Weighted clusters for a compass–Heisenberg-type model on the dice lattice, J = −0.3

Spins 1/2 with Pauli matrices σ = (X, Y, Z) sit on the infinite dice lattice (the dual of the tiling 3.6.3.6). Its 2D cell has three sites (A, B1, B2), and B1(1,0) is B1 shifted by (1,0) cells. Each cell's six bonds are equivalent, with K = 1: x-bonds A–B1, A–B2; y-bonds A–B1(1,0), A–B2(−1,0); z-bonds A–B1(0,1), A–B2(0,−1).
H = Σ K σᵞᵢσᵞⱼ + J Σ σᵢ·σⱼ counts each bond once, with J = −0.3. Here γ is the bond's own axis. Bound the ground-state energy per site, e.

Bounds are rounded outwards (lower ones down, upper ones up). Unless stated otherwise, gaps and percentages come from the printed numbers.

Let k be the mean of ⟨σᵞσᵞ⟩ over the bonds and c that of ⟨σ·σ⟩ over the bonds. Then e = 2k − 0.6 c. A symmetry that permutes the bonds' axes permutes X, Y and Z with them, by a rotation that includes time reversal if the permutation is odd. One bond is diagonal in Bell states, with levels −0.1, −1.3, 0.7, 0.7. Term by term, e ≥ −2 × 1.3 = −2.6000.

Any state bounds e from above. These repeat a unit along the given cell vectors, perhaps with commuting or disjoint gates on top, so that interval arithmetic can evaluate them on the infinite lattice.
optimized unit | repeated by | e ≤
six unentangled spins | (1,0) (1,−2) | −0.8666
six spins with 12 commuting gates exp(−iθSᶻSᶻ), one a bond, in local axes | (1,0) (1,−2) | −1.0831
one 16-site and two 1-site clusters | (3,−3) (1,1) | −1.0393
one 12-site cluster joined by three 4-site gates | (2,0) (0,2) | −1.1065

For Anderson's cluster bound, spread one cell's total couplings, 6 for k and −1.8 for c, over the matching terms in a cluster, to make an operator W. Averaged over its symmetry copies, ⟨W⟩ = 3e in the ground state, so e ≥ λ/3 for its lowest eigenvalue λ. The weights can be tuned, and other terms added with weights that cancel over equivalent places, since neither changes that average. These are six of 47 clusters tried with tuned weights, each the best trade-off of bound and simplicity in its size range, except IV, picked as a weaker contrast:
I, A with four of its six neighbours: A, B1, B2(−1,0), B2(0,−1), B2
II, A with its six neighbours: A, B1, B2, B1(1,0), B1(0,1), B2(−1,0), B2(0,−1)
III, A with its six neighbours and two further sites: A, B1, B2(−1,0), B2(0,−1), B2, B1(1,0), B1(0,1), A(−1,0), A(0,−1)
IV, a hexagon with three of its 13 neighbours: A, B1, A(−1,0), B1(−1,1), A(−1,1), B1(0,1), B1(1,0), B1(−1,0), B1(−1,2)
V, a bond with its seven neighbours and two further sites: A, B1, B2, B2(−1,0), B2(0,−1), A(−1,0), A(0,−1), B1(1,0), B1(0,1), B1(1,−1), B1(−1,1)
VI, A with its six neighbours and six further sites: A, B1, B2, B1(1,0), B1(0,1), B2(−1,0), B2(0,−1), A(1,0), A(−1,0), A(0,1), A(0,−1), A(1,−1), A(−1,1)

The table has certified lower bounds on e, with the number of free weights in brackets. The gap is from a row's best bound to the best trial state's energy, relative to that energy's magnitude, 1.1065.
cluster | sites | bonds | equal weights | tuned weights | added pair terms | added four-site terms | gap | seconds
I | 5 | 4 | −1.3569 | −1.3159 (4) | −1.3149 (11) | −1.3147 (18) | 19% | <0.1
II | 7 | 6 | −1.1906 | none free | none free | none free | 7.6% | <0.1
III | 9 | 10 | −1.3181 | −1.1782 (10) | −1.1601 (47) | not run | 4.8% | 3
IV | 9 | 9 | −1.3976 | −1.3864 (2) | −1.3832 (7) | −1.3823 (14) | 25% | 0.4
V | 11 | 12 | −1.2732 | −1.1731 (12) | −1.1483 (70) | not run | 3.8% | 16
VI | 13 | 18 | −1.3381 | −1.1697 (2) | −1.1577 (7) | not run | 4.6% | 18
On V, tuned weights close 60% of the gap from −1.2732 and added pair terms 15%. The 7 sites of II beat the 9 of IV by 0.1917.

Number the sites of V from 1 to 11. Each row's terms share its weight evenly.
for | terms | equal weight | mean in a ground state of that W | tuned weight
k | 1–2 | 0.5 | −0.431 | 0.978
k | 1–3 | 0.5 | −0.506 | 0.83
k | 1–4, 1–5 | 1 | −0.455 | 1.84
k | 1–8, 1–9 | 1 | −0.507 | 1.733
k | 2–6, 2–7 | 1 | −0.460 | 0.313
k | 4–6, 5–7 | 1 | −0.542 | 0.205
k | 6–11, 7–10 | 1 | −0.645 | 0.101
c | 1–2 | −0.15 | 0.346 | −0.286
c | 1–3 | −0.15 | 0.309 | −0.324
c | 1–4, 1–5 | −0.3 | 0.314 | −0.597
c | 1–8, 1–9 | −0.3 | 0.305 | −0.612
c | 2–6, 2–7 | −0.3 | 0.397 | 0.005
c | 4–6, 5–7 | −0.3 | 0.489 | 0.014
c | 6–11, 7–10 | −0.3 | 0.642 | 0
Equal weights let k be −0.645 on 6–11 but −0.431 on the equivalent 1–2. Tuning gives these two terms the weights 0.051 and 0.98, and both means become −0.481 in a mixture of the tuned W's lowest states. With these rounded weights, interval Cholesky factorization proves W ≥ −3.5192, so e ≥ −1.1731.

That optimum still tells apart operators that the lattice makes equivalent. Added terms equalize the sets (a), (b) and (c) in turn, each the best of up to four tried, using 25 of the 58 further free weights.
set | added terms | mean just before its turn | weight
(a) | X₂X₈, X₂X₉ | −0.346 | 0.06
(a) | Y₂Y₈, Z₂Z₉ | −0.362 | −0.02
(a) | Y₂Y₁₀, Z₂Z₁₁ | −0.231 | 0.04
(a) | Y₂Y₁₁, Z₂Z₁₀ | −0.255 | 0.07
(a) | X₃X₄, X₃X₅ | −0.408 | −0.15
(a) | Y₃Y₄, Z₃Z₅ | −0.369 | −0.07
(a) | Y₄Y₅, Z₄Z₅ | −0.292 | 0.05
(a) | Y₈Y₉, Z₈Z₉ | −0.350 | −0.15
(a) | X₈X₁₀, X₉X₁₁ | −0.169 | 0.08
(a) | Y₉Y₁₁, Z₈Z₁₀ | −0.222 | 0.09
(b) | X₁X₁₀, X₁X₁₁ | −0.204 | 0.1
(b) | Y₁Y₁₀, Z₁Z₁₁ | −0.215 | 0.15
(b) | X₅X₆, X₄X₇ | −0.352 | −0.04
(b) | Y₄Y₇, Z₅Z₆ | −0.316 | −0.08
(b) | Y₆Y₉, Z₇Z₈ | −0.367 | −0.08
(b) | Y₇Y₈, Z₆Z₉ | −0.310 | −0.05
(c) | Y₁Y₂, Z₁Z₂ | 0.416 | 0
(c) | Y₁Y₃, Z₁Z₃ | 0.416 | 0
(c) | X₁X₄, X₁X₅ | 0.417 | −0.16
(c) | Y₁Y₅, Z₁Z₄ | 0.416 | 0.16
(c) | X₁X₈, X₁X₉ | 0.425 | 0.21
(c) | Y₁Y₉, Z₁Z₈ | 0.408 | −0.2
(c) | X₂X₆, X₂X₇ | 0.430 | 0.04
(c) | Y₂Y₇, Z₂Z₆ | 0.403 | −0.05
(c) | Y₄Y₆, Z₅Z₇ | 0.461 | 0.13
(c) | Y₅Y₇, Z₄Z₆ | 0.372 | −0.14
(c) | X₆X₁₁, X₇X₁₀ | 0.406 | 0
(c) | Y₆Y₁₁, Z₇Z₁₀ | 0.427 | 0.01
The 14 earlier weights are now 0.97, 0.91, 1.82, 1.82, 0.27, 0.16, 0.05, −0.33, −0.27, −0.62, −0.6, 0.02, 0, 0. With this rounding, W ≥ −3.4712, so e ≥ −1.1571, a gain of 0.016. With unrounded weights, the three steps bring 46%, 38% and 16% of the gain. The table's −1.1483 comes from a separate certificate, with all 70 free weights tuned to seven decimals.

The best lower bound is the table's entry for V with added pair terms, whose certificate isn't printed. So −1.1483 ≤ e ≤ −1.1065, which is 0.2399 to 0.2817 below the unentangled state's −0.8666. Diagonalizing 12 sites with periods (2,−2) (1,1) gives an uncertified −1.1091.
uncertified mean | optimum of cluster V | best trial state | difference × coefficient in e
k | −0.4592 | −0.4343 | 0.0498
c | 0.3832 | 0.3966 | −0.0080
The last column adds up to 0.0418, which is cluster V's gap.

Retuning cluster V, without added terms, at other values of J gives these bounds, beside its uncertified means:
J | e ≥ | k | c
−0.9 | −1.7678 | −0.32 | 0.63
−0.7 | −1.5315 | −0.38 | 0.55
−0.5 | −1.3327 | −0.44 | 0.44
−0.1 | −1.0642 | −0.52 | 0.17
0.1 | −1.2709 | −0.52 | −1.18
0.5 | −2.2792 | −0.49 | −1.30
Used as a trial state at another J, the original ground state has energy e + (2c)(J + 0.3), which can't be below that row's bound. Since e ≤ −1.1065, J = −0.1 gives c ≥ (−1.0642 + 1.1065)/0.4 ≥ 0.105 and J = −0.7 gives c ≤ (−1.5315 + 1.1065)/(−0.8) ≤ 0.532.